Proving the ground-state spin of a seven-site cluster with 10 bonds as the repulsion varies

The seven sites have one orbital each, and the 10 bonds are 1–2–3–4, 6–7, 1–3, 1–4, 1–6, 2–4, 2–5 and 3–5. The Hamiltonian is H = −t Σ hᵢⱼ + U Σ nᵢ↑nᵢ↓, where hᵢⱼ = Σσ (c†ᵢσ cⱼσ + h.c.) hops along a bond. Here t = −1, so energies are in units of |t|.

E(S) is the finite model's lowest energy with five electrons and total spin S. Which spin is lowest at each point of 8 ≤ U ≤ 24?

Lower bounds are rounded down, intervals where the spin is proved are rounded inwards, and those that contain a crossing outwards. Percentages come from the printed intervals.

The one-electron levels are −1.872, −1.444, −1, −0.592, 0.303, 1.215 and 3.390, so five free electrons leave an open shell, with one in the orbital at −1. Values on a grid prove nothing in between, but each E is a minimum of functions linear in U, and so is concave. It therefore lies above the chord through any two lower bounds, between their points, and below the straight line ⟨H(U)⟩ of any one trial state, whose slope is that state's number of doubly occupied sites. The lower bounds below come from verified Cholesky factorizations (the numbers of multiplets are 490 for S = 1/2 and 224 for S = 3/2; 0.2 s in all), and the lines from the lowest state at each point, rounded upwards.

U | E(1/2) ≥ | line above E(1/2) | E(3/2) ≥ | line above E(3/2) | other spins ≥
8 | −5.0880 | −5.7543 + 0.0833U | −4.9732 | −5.4451 + 0.059U | −4.6050
12 | −4.8607 | −5.3223 + 0.0385U | −4.8170 | −5.1171 + 0.0251U | −4.6050
16 | −4.7451 | −5.0916 + 0.0217U | −4.7464 | −4.9411 + 0.0122U | −4.6050
24 | −4.6301 | −4.8582 + 0.0096U | −4.6884 | −4.7905 + 0.0043U | −4.6050

The lines above E(3/2) from U = 16 and 24 meet at U ≈ 19.063, at a height of −4.7085. The nearest rival chord, under E(1/2), is at −4.7011 there and clears both ends too, so S = 3/2 on that whole interval. The points were chosen one at a time, each near the middle of a long stretch that was still open. Using every interval's chords and the lines from its two ends, they decide this much:

point added | proved | share of the range left open
8 and 24 | S = 1/2 on (8, 9.75); S = 3/2 on (21.65, 24) | 74%
16 | S = 1/2 on (8, 10.08); S = 3/2 on (15.98, 24) | 37%
12 | S = 1/2 on (8, 15.5); S = 3/2 on (15.96, 24) | 2.9%

The doublet and the quartet cross somewhere in 15.50 ≤ U ≤ 15.96. At U = 16 their lines' slopes are 0.0217 and 0.0122, so raising U favours the quartet.